An exciton in a polarizable monolayer

The Rytova–Keldysh attraction with screening length r₀ = 10 is v = ∫₀^∞ e^(−t) dt/√(r² + 100t²). In excitonic units the relative motion in the continuum plane has H = −½∇² + V, with V = −v. Enclose E, the lowest level with angular momentum m = 2.

Bounds are rounded outwards (lower ones down, upper ones up), and coefficients so as to lower each tangent and raise the parabola. Gaps and percentages come from the printed numbers.

On radial functions, with measure r dr, H = −½(d²/dr² + (1/r)d/dr) + 2/r² + V. Near 0, v ≈ 0.1 ln(11.23/r) + 0.01r, and far out v ≈ 1/r − 100/r³. Since V ≥ −1/r, the Coulomb level with no nodes, n = 5/2, gives E ≥ −1²/(2·2.5²) = −2/25. V is convex in 1/r, so it lies above its tangent at r = 11, −0.01891 − 0.5669/r. Hence E ≥ −0.01891 − 0.5669²/(2·2.5²) ≥ −0.04463. V is concave in r², so it lies below the parabola −0.0814 + 0.0001162r² that touches at r = 14. Its frequency is ω = √0.0002324, so E ≤ −0.0814 + 3ω ≤ −0.0356.

The positive function ψ = r² (r + 4.7)^(1.175) exp(−0.29r) has
  Hψ/ψ = V − 0.04205 + 0.1/r + 0.96575/(r + 4.7) − 0.1028125/(r + 4.7)².
Interval arithmetic shows that this exceeds −0.0425 everywhere, so by Barta's theorem E does too.
Some values, each from the unrounded v:
r | r·v | V | tangent | parabola | Hψ/ψ
0.4 | 0.135 | −0.337 | −1.44 | −0.0814 | 0.0561
1 | 0.251 | −0.251 | −0.586 | −0.0813 | −0.0268
3 | 0.470 | −0.157 | −0.208 | −0.0804 | −0.0415
7 | 0.673 | −0.0962 | −0.0999 | −0.0757 | −0.0422
10 | 0.755 | −0.0755 | −0.0756 | −0.0698 | −0.0423
20 | 0.881 | −0.0441 | −0.0473 | −0.0349 | −0.0422
30 | 0.930 | −0.0310 | −0.0378 | 0.0232 | −0.0420
70 | 0.982 | −0.0140 | −0.0270 | 0.488 | −0.0417

Temple's E ≥ ⟨H⟩ − variance/(ρ − ⟨H⟩) needs a floor ρ under all but one level of m = 2. The tangent at r = 17, with n = 7/2, gives −0.00963 − 0.6926²/(2·3.5²) ≥ −0.02921. That is used as ρ. The trial φ = r² (1 + 0.28r)exp(−0.28r) has Hφ = r² (0.2352 − 0.010976r)exp(−0.28r) + Vφ, so ⟨H⟩ ≈ 0.023520 − 0.065747 = −0.042227, the first term being kinetic, with variance 2.89e-7. Subtracting 2.89e-7/0.0130 gives E ≥ −0.04225.

Lehmann's and Ritz's bounds from r² (1 + αr)exp(−αr), with a geometric sequence of α chosen afresh in each row. The moments (uncertified) are Ritz's, and the variance is that of the mixture with the highest Temple bound. Gaps are relative to the binding at the best upper bound.
functions | first α | ratio | ⟨r⟩ | ⟨v⟩ | variance | lower | upper | gap/binding | seconds, given the α
1 | 0.28 | – | 13.5 | 0.0657 | 2.9e-7 | −0.042250 | −0.042227 | 5.4e-4 | 0.005
2 | 0.28 | 1.2 | 13.3 | 0.0665 | 8.1e-8 | −0.0422414 | −0.0422357 | 1.3e-4 | 0.007
3 | 0.2 | 1.2 | 13.2 | 0.0666 | 5.6e-8 | −0.0422414 | −0.0422370 | 1.0e-4 | 0.01
5 | 0.3 | 1.2 | 13.2 | 0.0666 | 3.1e-9 | −0.04223741 | −0.04223723 | 4.3e-6 | 0.01
8 | 0.3 | 1.2 | 13.2 | 0.0665 | 6.5e-10 | −0.042237302 | −0.042237270 | 7.6e-7 | 0.02

So −0.042237302 ≤ E ≤ −0.042237270. Half of the variance comes from r < 5.2 with one function, and from r < 32 with 8. Relative to the binding energy, the earlier lower bounds fall short of the best upper one by 89% (Coulomb), 5.7% (tangent) and 0.62% (Barta). With reduced mass 0.2 and mean permittivity 1.5, the units are 0.397 nm and 2420 meV, and the binding is about 102 meV.

Varying r₀:
r₀ | tangent | parabola | lower | upper
3.5 | −0.0637 | −0.0477 | −0.060719 | −0.060718
7 | −0.0515 | −0.0402 | −0.048691 | −0.048690
10 | −0.04463 | −0.0356 | −0.042238 | −0.042237
14 | −0.03841 | −0.0312 | −0.036333 | −0.036332
28 | −0.02686 | −0.02265 | −0.025468 | −0.025467